Stark shift of 2-silylthiophene at 2 kV/cm

Treat 2-silylthiophene (SMILES [SiH3]c1cccs1) as a rigid rotor with principal axes a, b and c, ignoring nuclear spin. Its calculated dipole (B3LYP/def2-SVPD) is 0.78 D along the a axis and 0.63 D along the b axis. With no angular momentum about the field, a state is a function of the field's direction n = (x, y, z) in the frame (a, b, c). In GHz, with its rounded rotational constants, a coupling of 0.5034 per D·kV/cm and L = −i n×∇ on the unit sphere,

H = 5.09 L_x² + 1.73 L_y² + 1.31 L_z² − 0.785x − 0.634y.

Bound its lowest eigenvalue E, and how well 2 kV/cm orients the dipole. All claims are about this model, not about experiment.

Bounds, including derived ones and any figure marked "at least", are rounded outwards (lower ones down, upper ones up), and the field term's minimum is rounded down. Gaps and percentages come from the printed bounds.

The field term alone gives E ≥ −1.00905. To use the kinetic energy, take Barta's bound E ≥ min Hψ/ψ with ψ = exp(k·n). The linear part of this local energy is (3.04k_x − 0.785)x + (6.4k_y − 0.634)y, when k_z = 0, and the rest is −5.09(n×k)_x² − 1.73(n×k)_y² − 1.31(n×k)_z². Cancelling the linear part, with k ≈ (0.258, 0.0991, 0), proves E ≥ −0.1654. The better choice k = (0.23, 0.094, 0) has

Hψ/ψ ≈ −0.0858x − 0.0324y − 0.01158x² + 0.05664xy − 0.0693y² − 0.13649z².

Add 0.1365(x² + y² + z² − 1), which is zero, and complete the squares:

0.1249(x + 0.2267y − 0.3434)² + 0.06078(y − 0.1065)² + 7.76×10⁻⁶ z² − 0.15192.

Done in exact fractions, this gives E ≥ −0.1520.

From above, k = (0.253, 0.098, 0) has |⟨n⟩| = coth 2|k| − 1/(2|k|) = 0.177424, with |k| = 0.271317, and energy (0.177424/0.271317)(1.52·0.253² + 3.2·0.098² − 0.785·0.253 − 0.634·0.098). Hence E ≤ −0.08678.

For a convergent ladder, keep the spherical harmonics up to J, and within the rest replace the field term by its minimum, about −1.00905. That lowers H and leaves only shell J + 1 coupled; higher shells lie above 1.31(J + 2)(J + 3) − 1.00905. At J = 0 the coupled levels solve E = −0.785²/[3(2.031 − E)] − 0.634²/[3(5.391 − E)], the rest of shell 1 lies at 5.811, and the bound is the least of all these.

J | lower | Ritz (upper) | gap/|E| | time
0 | −0.12 | 0 | 138% | 5 ms
1 | −0.08699 | −0.08635 | 0.74% | 5 ms
2 | −0.08692774 | −0.08692707 | 0.00077% | 6 ms
3 | −0.086927708 | −0.086927707 | 1.2×10⁻⁶% | 6 ms

So the exponentials miss E by 75% from below and 0.17% from above, and the ladder passes them at J = 0 and J = 2. Second-order perturbation theory, −(0.785²/3.04 + 0.634²/6.4)/3 = −0.08850, is too low by at least 0.0015. Harmonic libration about the field, with quanta 1.626 and 2.484, gives half their sum less 1.00905, or 1.04595, too high by at least 1.1. Taken alone, the dipole along a gives [−0.066507, −0.066506] and the dipole along b gives [−0.020889, −0.020888]; their sum is too low by at least 0.00046.

E is concave in the field, and its slope against the relative field is −√(0.785² + 0.634²)⟨cos⟩, for the angle between dipole and field. At 1.98 and 2.02 kV/cm it is at least −0.085228 and −0.088644, against at most −0.086927 midway. So (−0.085228 + 0.086927)/0.01 ≤ √(0.785² + 0.634²)⟨cos⟩ ≤ (−0.086927 + 0.088644)/0.01, and for 2-silylthiophene ⟨cos⟩ lies in [0.1683, 0.1702]. The last Ritz state has ⟨n⟩ = (0.166, 0.064, 0), uncertified, for a dipole along (0.778, 0.628, 0). The next eigenvalue of this H, 3.04 above E without a field, lies in [3.069722, 3.069723] by the last row's matrices, which is 3.15664 to 3.15666 above it.

Gaps and ratios use the printed bounds unless stated. Intermediate decimals and uncertified values are each rounded from full precision, but the libration estimate uses the printed ones. The comparisons with E use the table's best bounds, which are tighter than the worked exponentials'.